Deep tunnelling of GeD₃ in (chloromethyl)germane

The GeD₃ group of (chloromethyl)germane (SMILES Cl[CH2][GeH3]) turns about its Ge–C bond. In cm⁻¹, on 2π-periodic functions,

H = −1.95 d²/dφ² + V, V = 633(1 − cos 3φ)/2 + 4(1 − cos 6φ)/2.

V was fitted to MP2/def2-TZVPP energies along a relaxed scan, and F = 1.95 comes from the reduced moment of inertia; the rounded numbers define H.

The ground state, of energy E₀, has period 2π/3. The lowest level whose state gains a phase exp(2πi/3) over that angle lies higher by δ. Bound δ without subtracting two energies. All claims are about this model, not about experiment.

Bounds on E₀, δ and the integrals M and R are rounded outwards (lower ones down, upper ones up), but the tabulated q± and ψ± to the nearest. Ratios, percentages and bounds on δ come from the printed numbers.

Put θ = 3φ, let ψ be the ground state, and write M = ∫ψ² dθ and R = ∫ψ⁻² dθ over one period. Write the other state as fψ, with f(θ + 2π) = exp(2πi/3)f(θ). Then δ = min 17.55∫ψ²|f′|²/∫ψ²|f|². Over any period f changes by √3|f|, so by Cauchy–Schwarz 3|f|² ≤ R∫ψ²|f′|², and δ ≥ 52.65/(MR). Since 4·4 < 633, V rises all the way from θ = 0 to π, and ψ falls. Now try f = 1 + (exp(2πi/3) − 1)t, with t(θ) = R⁻¹∫₀^θ ψ⁻². It has |f|² = 1 − 3t(1 − t), and ψ²t ≤ θ/R up to π, so ∫ψ²|f|² ≥ M − 3π²/R and δ ≤ 52.65/(MR − 3π²).

A rough E₀ is enough. With c = cos θ, exp(2.9c) has local energy 172.9045 − 265.605c + 143.5955c² ≥ 50, which is Barta's lower bound. The state cos^12(θ/2) has ⟨c⟩ = 12/13 and energy 17.55·12²/92 + 633/26 + 4·25/(13·14) ≈ 27.47 + 24.35 + 0.55. So 50 ≤ E₀ ≤ 52.4.

Start at the barrier top with ψ = 1, ψ′ = 0, and follow ψ″ = qψ, q = (V − E₀)/17.55, into the well. By Sturm's comparison a larger q makes ψ larger. On 6 steps of 30°, use q₊ = (max V − 50)/17.55 or q₋ = (min V − 52.4)/17.55, with values of ψ± at each step's end:

θ | V | q₋ | q₊ | ψ₋ | ψ₊
180° to 150° | 633.0 to 591.6 | 30.72 | 33.22 | 9.13 | 10.2
150° to 120° | 591.6 to 477.8 | 24.24 | 30.86 | 127 | 191
120° to 90° | 477.8 to 320.5 | 15.28 | 24.37 | 1110 | 2690
90° to 60° | 320.5 to 161.3 | 6.202 | 15.41 | 5190 | 23700
60° to 30° | 161.3 to 43.4 | −0.5127 | 6.339 | 11700 | 112000
30° to 0° | 43.4 to 0.0 | −2.986 | −0.3759 | held | 255000

The first entries are cosh(5.543π/6) and cosh(5.764π/6). ψ₋ is held constant from the step on which it would turn down, since the true ψ keeps rising. Integrating exactly, M ≤ 2∫ψ₊² ≤ 4.22×10¹⁰ and R ≤ 2∫ψ₋⁻² ≤ 0.361, which already proves δ ≥ 3.45×10⁻⁹ cm⁻¹. The table refines the steps, and its starred rows use 52.162 ≤ E₀ ≤ 52.163, from 13 plane waves and a Schur complement.

steps | M | R | δ | upper/lower | time
6 | [2.31×10⁸, 4.22×10¹⁰] | [0.347, 0.361] | [3.45×10⁻⁹, 6.57×10⁻⁷] | 190 | 2 ms
20 | [1.69×10⁹, 8.51×10⁹] | [0.3473, 0.3497] | [1.76×10⁻⁸, 8.98×10⁻⁸] | 5.1 | 2 ms
100 | [3.14×10⁹, 4.72×10⁹] | [0.34759, 0.34858] | [3.20×10⁻⁸, 4.83×10⁻⁸] | 1.51 | 9 ms
500 | [3.55×10⁹, 4.19×10⁹] | [0.34768, 0.34846] | [3.60×10⁻⁸, 4.27×10⁻⁸] | 1.19 | 30 ms
2500 | [3.64×10⁹, 4.09×10⁹] | [0.34769, 0.34844] | [3.69×10⁻⁸, 4.17×10⁻⁸] | 1.13 | 200 ms
2500* | [3.677×10⁹, 3.723×10⁹] | [0.348351, 0.348363] | [4.059×10⁻⁸, 4.111×10⁻⁸] | 1.013 | 200 ms
20000* | [3.6974×10⁹, 3.7032×10⁹] | [0.3483560, 0.3483577] | [4.0812×10⁻⁸, 4.0877×10⁻⁸] | 1.0016 | 1.4 s

At 2500 steps the rough E₀ accounts for 89% of ln(upper/lower). In the end E₀ is known to 0.001 cm⁻¹ and δ to 6.5×10⁻¹¹, or 0.16% of itself; subtraction would need both levels to 13 digits (uncertified, it gives 4.0846×10⁻⁸). Half a tunnelling period of the GeD₃ group in (chloromethyl)germane is about 0.00041 s. Mathieu's deep-well formula 105.3·√(2/π)·s^(3/4)·exp(−4√s), with s = 633/17.55 ≈ 36.0684 and the term 4(1 − cos 6φ)/2 ignored, gives 4.56×10⁻⁸, or 1.12 times the lower bound.

Gaps and ratios use the printed bounds unless stated. Intermediate decimals and uncertified values are each rounded from full precision. The final bounds are the row with 20000 steps, and the worked staircase is the first row.